Bounds on the lowest ²Σu⁺ and ⁴Σu⁺ levels of C₃¹⁵⁺ (line, R = 0.3 bohr)

Three electrons move in the continuum around fixed nuclei: C(1), C(2) and C(3) lie on a line in that order, with spacing R, where R = 0.3. In atomic units Ĥ = h₁ + h₂ + h₃ + 1/r₁₂ + 1/r₁₃ + 1/r₂₃, with h = −∇²/2 − 6/r_C(1) − 6/r_C(2) − 6/r_C(3). Energies omit the nuclear repulsion, 2·36/0.3 + 36/0.6 = 300. The point group is D∞h, of whose rotations about the z axis only multiples of 45° are used to sort the states. In each of the sectors ²Σu⁺ (transforming like z) and ⁴Σu⁺, the levels are E₀ ≤ E₁ ≤ …, with each multiplet counted once. Enclose E₀.

Bounds are rounded outwards (lower ones and ρ down, upper ones up). Percentage gaps come from the printed numbers.

The simplest bound unites the centres. With the hydrogen-like g_A = −∇²/2 − 18/r_A, h = (1/3)g_C(1) + (1/3)g_C(2) + (1/3)g_C(3), so dropping the repulsion and filling each g's shells gives at least −364.5 for doublets (1s² 2s) and −243 for quartets (1s 2s 2p). The states of h below −7.7 are counted by the eigenvalues above 1 of its Birman–Schwinger kernel. Expanding that in 1950 Sturmians, with a bound on the rest, shows that eigenvalue number 31 is at most 0.958, so there are only 30: 6×σg + 4×σu + 4×πu + 2×πg + 2×δg + δu + φu. Gaussian orbitals |i⟩ approximate those, and 3×σg + 2×σu + πg + 2×πu + δg more allow for correlation. Bounds on their residuals prove h ≥ Σ eᵢ|i⟩⟨i| − 7.7(1 − P), where P projects on all 43. These are the main ones used below, with their radius about the centre of charge, their mean inverse distance from each kind of centre (which shows where they sit) and their e:

orbital | √⟨r²⟩ | ⟨1/r_C(1)⟩ | ⟨1/r_C(2)⟩ | e
1σg | 0.251 | 3.73 | 6.31 | −58.388
1σu | 0.363 | 4.53 | 3.30 | −43.706
2σg | 0.449 | 3.47 | 4.12 | −29.124
1πu | 0.448 | 2.31 | 2.87 | −27.706
3σg | 0.62 | 2.09 | 2.06 | −21.104
1πg | 0.64 | 1.95 | 1.90 | −18.112
2σu | 0.81 | 1.77 | 1.63 | −17.487
1δg | 0.74 | 1.50 | 1.65 | −15.507
4σg | 1.0 | 1.43 | 1.69 | −13.675
5σg | 1.2 | 1.17 | 1.12 | −11.254
3σu | 0.94 | 1.39 | 1.31 | −11.010

Without repulsion a configuration has its bare energy, the sum of its e. Bazley's projection restores part of the repulsion: by Cauchy–Schwarz, 1/r₁₂ is at least the operator that is (Q r₁₂ Q)⁻¹ on a set Q of orbital pairs and 0 elsewhere. One use of it is to split Ĥ into pairs, as half the sum of hᵢ + hⱼ + 2/rᵢⱼ. Each term is then above −97.475 (³Σu⁺) as a triplet and −109.338 (¹Σg⁺) as a singlet. That gives (3/4)(−97.475 − 109.338) ≥ −155.110 for doublets, which have on average 3/2 pairs of each kind, and (3/2)(−97.475) ≥ −146.213 for quartets, whose three pairs are all triplets. With the three projected repulsions kept together, a state with an electron outside P is only known to lie above the other two electrons' bound plus that electron's −7.7. That is a ceiling on the bounds, at −112.987 − 7.7 = −120.687 for doublets and −99.764 − 7.7 = −107.464 for quartets. With all pairs in Q, the sectors with the lowest bounds are:

sector | lowest configuration | bare | configurations | E₀ ≥
²Σu⁺ | (1σg)² 1σu | −58.388 − 58.388 − 43.706 = −160.482 | 1454 | −151.391
²Σg⁺ | (1σg)² 2σg | −58.388 − 58.388 − 29.124 = −145.900 | 1536 | −137.853
²Πu | (1σg)² 1πu | −58.388 − 58.388 − 27.706 = −144.482 | 2267 | −136.046
²Πg | (1σg)² 1πg | −58.388 − 58.388 − 18.112 = −134.888 | 2115 | −127.639
²Δg | (1σg)² 1δg | −58.388 − 58.388 − 15.507 = −132.283 | 1712 | −125.527
⁴Σu⁺ | 1σg 1σu 2σg | −58.388 − 43.706 − 29.124 = −131.218 | 638 | −124.561
⁴Πg | 1σg 1σu 1πu | −58.388 − 43.706 − 27.706 = −129.800 | 1020 | −123.170
⁴Πu | 1σg 1σu 1πg | −58.388 − 43.706 − 18.112 = −120.206 | 1050 | −114.515
⁴Σg⁺ | 1σg 1σu 2σu | −58.388 − 43.706 − 17.487 = −119.581 | 627 | −114.421
⁴Δu | 1σg 1σu 1δg | −58.388 − 43.706 − 15.507 = −117.601 | 745 | −112.397

The next bare energies in ²Σu⁺ are (1σg)² 2σu at −134.263, 1σg 1σu 2σg at −131.218 and (1σg)² 3σu at −127.786. The next bare energies in ⁴Σu⁺ are 1σg 1σu 3σg at −123.198, 1σg 1σu 4σg at −115.769 and 1σg 1σu 5σg at −113.348. With Q limited to pairs of the lowest orbitals (26 s in all), the ceiling and the first two levels' bounds are:

orbitals | ²Σu⁺ ceiling | E₀ ≥ | E₁ ≥ | ⁴Σu⁺ ceiling | E₀ ≥ | E₁ ≥
2 | −121.231 | −152.584 | −131.019 | −107.725 | −129.150 | −121.130
3 | −121.080 | −152.244 | −130.868 | −107.605 | −125.243 | −121.010
5 | −121.049 | −152.213 | −130.837 | −107.605 | −125.243 | −121.010
8 | −121.025 | −152.147 | −130.813 | −107.600 | −125.223 | −117.915
13 | −120.998 | −152.040 | −128.198 | −107.571 | −125.105 | −117.862
18 | −120.967 | −151.986 | −128.123 | −107.562 | −125.020 | −117.753
30 | −120.945 | −151.932 | −128.013 | −107.549 | −124.970 | −117.730
36 | −120.894 | −151.751 | −127.903 | −107.517 | −124.779 | −117.566
43 | −120.687 | −151.391 | −127.568 | −107.464 | −124.561 | −117.459

For a normalized ψ of K symmetrized correlated Gaussians, λ = ⟨Ĥ⟩ is an upper bound and r = (Ĥ − λ)ψ is the residual. If λ < ρ ≤ E₁, then (Ĥ − E₀)(Ĥ − ρ) ≥ 0, which gives Temple's E₀ ≥ λ − ‖r‖²/(ρ − λ). Even with half its kinetic energy, h is certified to stay above −79. So with T the electrons' kinetic energy and any s > 0, Ĥ + c ≥ (T + s)/2 for c = 237 + s/2. Dividing the product by Ĥ + c discounts the residual's short wavelengths, and gives the weighted bound E₀ ≥ λ − μ(ρ + c)/(ρ − λ) for a certified μ ≥ 2⟨r|(T + s)⁻¹|r⟩. Both norms are rounded up far enough to cover the rounding of λ.

²Σu⁺ has ρ = −127.57, s = 50 and c = 262:

K | λ | ‖r‖² | μ | Temple's bound | weighted bound | seconds
4 | −149.037 | 1550 | 3.41 | −221.3 | −170.391 | 0.2
8 | −150.263 | 1020 | 1.30 | −195.3 | −157.965 | 0.5
16 | −150.713 | 680 | 0.542 | −180.1 | −153.862 | 1.2
32 | −150.910 | 365 | 0.143 | −166.6 | −151.734 | 3.7
64 | −150.961 | 188 | 0.0362 | −159.00 | −151.170 | 13
128 | −150.9739 | 111 | 0.00707 | −155.72 | −151.0146 | 48
256 | −150.97632 | 47.3 | 0.00122 | −153.00 | −150.98333 | 200

In the last row ρ − λ = 23.40632, so the weighted bound subtracts 0.00122·134.43/23.40632 ≤ 0.00701.

⁴Σu⁺ has ρ = −117.46, s = 50 and c = 262:

K | λ | ‖r‖² | μ | Temple's bound | weighted bound | seconds
4 | −122.525 | 1340 | 2.71 | −387.1 | −199.861 | 0.2
8 | −123.723 | 1060 | 1.22 | −293.0 | −151.879 | 0.4
16 | −124.220 | 677 | 0.417 | −224.4 | −133.137 | 1.2
32 | −124.385 | 402 | 0.130 | −182.5 | −127.099 | 3.9
64 | −124.435 | 225 | 0.0270 | −156.7 | −124.995 | 14
128 | −124.445 | 106 | 0.00575 | −139.7 | −124.564 | 49
256 | −124.4473 | 47.0 | 0.00114 | −131.18 | −124.4709 | 200

In the last row ρ − λ = 6.9873, so the weighted bound subtracts 0.00114·144.54/6.9873 ≤ 0.0236.

Here are the lower bounds together. In brackets is each one's gap to the best upper bound, relative to the ionization energy (the ion's ground energy, from a separate trial function, less this level's upper bound: −112.739 + 150.976 = 38.237 for ²Σu⁺) and the mean electron repulsion (6.654 for ⁴Σu⁺).

method | ²Σu⁺ | ⁴Σu⁺
united centres | −364.5 (558%) | −243 (1782%)
bare | −160.482 (25%) | −131.218 (102%)
pairs | −155.110 (11%) | −146.213 (327%)
Bazley, 43 orbitals | −151.391 (1.1%) | −124.561 (1.7%)
Temple | −153.00 (5.3%) | −131.18 (101%)
weighted | −150.98333 (0.018%) | −124.4709 (0.35%)
E₀ ∈ | [−150.98333, −150.97632] | [−124.4709, −124.4473]

⁴Σu⁺ − ²Σu⁺ is in [26.50542, 26.53603], and the first row whose bound on ⁴Σu⁺ proves that order is "bare". Adding 300 for the centres puts ²Σu⁺ above 149.016, at least 203.016 above separated ground-state C⁵⁺ + C⁵⁺ + C⁵⁺ (−18 − 18 − 18 = −54). Adding 300 for the centres puts ⁴Σu⁺ above 175.529, at least 229.529 above separated ground-state C⁵⁺ + C⁵⁺ + C⁵⁺. The lowest doublet is ²Σu⁺, as the same methods give ²Σg⁺ ≥ −137.853, ²Πu ≥ −136.046, ²Πg ≥ −127.639 and at least −125.527 in every other sector. The lowest quartet is ⁴Σu⁺, as the same methods give ⁴Πg ≥ −123.170, ⁴Πu ≥ −114.515, ⁴Σg⁺ ≥ −114.421 and at least −112.397 in every other sector. The last trial functions have these means, which are not bounds (Σ runs over the electrons or their pairs, and equivalent centres are averaged):

state | kinetic energy | r₁₂ | Σ1/rᵢⱼ | Σ1/r_C(1) | Σ1/r_C(2)
²Σu⁺ | 74.786 | 0.420 | 9.258 | 11.913 | 15.343
⁴Σu⁺ | 87.489 | 0.547 | 6.654 | 11.498 | 13.436